Width of the second band of the optical superlattice 8 cos 2x − 15 cos 8x

An atom on the infinite line has H = −d²/dx² + V with V = 8 cos 2x − 15 cos 8x, of period π, in recoil units. Bound the width of band 2, counting the lowest as 1.

Bounds are rounded outwards (lower ones down, upper ones up). Percentages, and bounds on the width for this V, come from the printed numbers.

V is even, so by Floquet theory gap n lies between the levels aₙ and bₙ that grow out of cos nx and sin nx. Band 2 runs from max(a₁, b₁) to min(a₂, b₂), and bounding all four as below shows that these are a₁ and b₂. Adding the amplitudes gives V ≥ v = −23.

a₁ is the lowest level among cos x, cos 3x, cos 5x, …, where
V cos x = 4 cos x + 4 cos 3x − 7.5 cos 7x − 7.5 cos 9x
V cos 3x = 4 cos x − 3.5 cos 5x − 7.5 cos 11x
V cos 5x = −3.5 cos 3x + 4 cos 7x − 7.5 cos 13x
V cos 7x = −7.5 cos x + 4 cos 5x + 4 cos 9x − 7.5 cos 15x
V cos 9x = −7.5 cos x + 4 cos 7x + 4 cos 11x − 7.5 cos 17x
Twice the mean of f(H − E)g, for f and g up to cos 9x, is the matrix

  [5 − E, 4, 0, −7.5, −7.5]
  [4, 9 − E, −3.5, 0, 0]
  [0, −3.5, 25 − E, 4, 0]
  [−7.5, 0, 4, 49 − E, 4]
  [−7.5, 0, 0, 4, 81 − E]

At E = 0.99 its pivots in Gaussian elimination (exact in sign) are 4.01, 4.02, 21.0, 14.8 and −0.0618. As one is negative, min–max gives a₁ < 0.99. On the omitted waves H − E ≥ q² + v − E, where q ≥ 11 is the wave number. So the Schur complement is at least the matrix minus Σ uuᵀ/(q² + v − E), with u each wave's column of couplings. For the lower bound take E = 0.82:

omitted | u | denominator
cos 11x | (0, −7.5, 0, 0, 4) | 121 − 23 − 0.82 = 97.18
cos 13x | (0, 0, −7.5, 0, 0) | 169 − 23 − 0.82 = 145.18
cos 15x | (0, 0, 0, −7.5, 0) | 225 − 23 − 0.82 = 201.18
cos 17x | (0, 0, 0, 0, −7.5) | 289 − 23 − 0.82 = 265.18

The entries that change are
(2, 2): 8.18 − 56.25/97.18 ≈ 7.6012
(2, 5): 0 + 30/97.18 ≈ 0.3087
(3, 3): 24.18 − 56.25/145.18 ≈ 23.7925
(4, 4): 48.18 − 56.25/201.18 ≈ 47.9004
(5, 5): 80.18 − 16/97.18 − 56.25/265.18 ≈ 79.8032

The pivots become 4.18, 3.77, 20.5, 15.3 and 0.341. As none is negative, a₁ ≥ 0.82.

b₂ is the lowest level among sin 2x, sin 4x, sin 6x, …, where
V sin 2x = 4 sin 4x + 7.5 sin 6x − 7.5 sin 10x
V sin 4x = 4 sin 2x + 7.5 sin 4x + 4 sin 6x − 7.5 sin 12x
V sin 6x = 7.5 sin 2x + 4 sin 4x + 4 sin 8x − 7.5 sin 14x
V sin 8x = 4 sin 6x + 4 sin 10x − 7.5 sin 16x
V sin 10x = −7.5 sin 2x + 4 sin 8x + 4 sin 12x − 7.5 sin 18x
Up to sin 10x the matrix is

  [4 − E, 4, 7.5, 0, −7.5]
  [4, 23.5 − E, 4, 0, 0]
  [7.5, 4, 36 − E, 4, 0]
  [0, 0, 4, 64 − E, 4]
  [−7.5, 0, 0, 4, 100 − E]

At E = 1.35 its pivots are 2.65, 16.1, 10.1, 61.1 and −0.0790. As one is negative, b₂ < 1.35. For the lower bound take E = 1.32:

omitted | u | denominator
sin 12x | (0, −7.5, 0, 0, 4) | 144 − 23 − 1.32 = 119.68
sin 14x | (0, 0, −7.5, 0, 0) | 196 − 23 − 1.32 = 171.68
sin 16x | (0, 0, 0, −7.5, 0) | 256 − 23 − 1.32 = 231.68
sin 18x | (0, 0, 0, 0, −7.5) | 324 − 23 − 1.32 = 299.68

The entries that change are
(2, 2): 22.18 − 56.25/119.68 ≈ 21.7100
(2, 5): 0 + 30/119.68 ≈ 0.2507
(3, 3): 34.68 − 56.25/171.68 ≈ 34.3524
(4, 4): 62.68 − 56.25/231.68 ≈ 62.4372
(5, 5): 98.68 − 16/119.68 − 56.25/299.68 ≈ 98.3586

The pivots become 2.68, 15.7, 10.1, 60.8 and 0.141. As none is negative, b₂ ≥ 1.32.

So 0.33 ≤ b₂ − a₁ ≤ 0.53. With other numbers of waves in each sector:

waves | a₁ | b₂ | uncertainty/width | time
1 | [−15, 6] | [−9, 5] | 7443% | 3 ms
2 | [−1.1, 2.6] | [−1.0, 3.3] | 1701% | 3 ms
3 | [−0.3, 2.4] | [1.15, 1.90] | 734% | 2 ms
4 | [0.67, 1.43] | [1.16, 1.89] | 317% | 2 ms
5 | [0.82, 0.99] | [1.320, 1.350] | 43% | 2 ms
6 | [0.8542, 0.8630] | [1.323, 1.337] | 4.8% | 2 ms
7 | [0.8544, 0.8611] | [1.3252, 1.3264] | 1.7% | 2 ms
8 | [0.8550, 0.8564] | [1.3252, 1.3264] | 0.55% | 3 ms
9 | [0.85510, 0.85531] | [1.325359, 1.325382] | 0.050% | 3 ms
10 | [0.8551212, 0.8551254] | [1.3253603, 1.3253670] | 0.0023% | 2 ms
11 | [0.8551213, 0.8551241] | [1.32536061, 1.32536089] | 0.00065% | 3 ms

The width therefore lies in [0.47023651, 0.47023959], about 16% of the free value 4 − 1.

A band's Wannier function is centred on x = 0 if its two edges have the same parity, and on π/2 otherwise (Kohn, Zak). Certified with up to 24 waves, and rounded outwards:

band | bottom | top | centre
1 | a₀ ≥ −6.462 | b₁ ≤ −6.449 | π/2
2 | a₁ ≥ 0.855 | b₂ ≤ 1.326 | π/2
3 | a₂ ≥ 3.178 | b₃ ≤ 4.085 | π/2
4 | a₃ ≥ 10.083 | a₄ ≤ 11.088 | 0

Changing one amplitude:

amplitude of cos 8x | width of band 2
15 | [0.140, 0.141]
0 | [0.428, 0.429]
−7.5 | [0.506, 0.507]
−15 | [0.470, 0.471]
−30 | [0.263, 0.264]
−45 | [0.116, 0.117]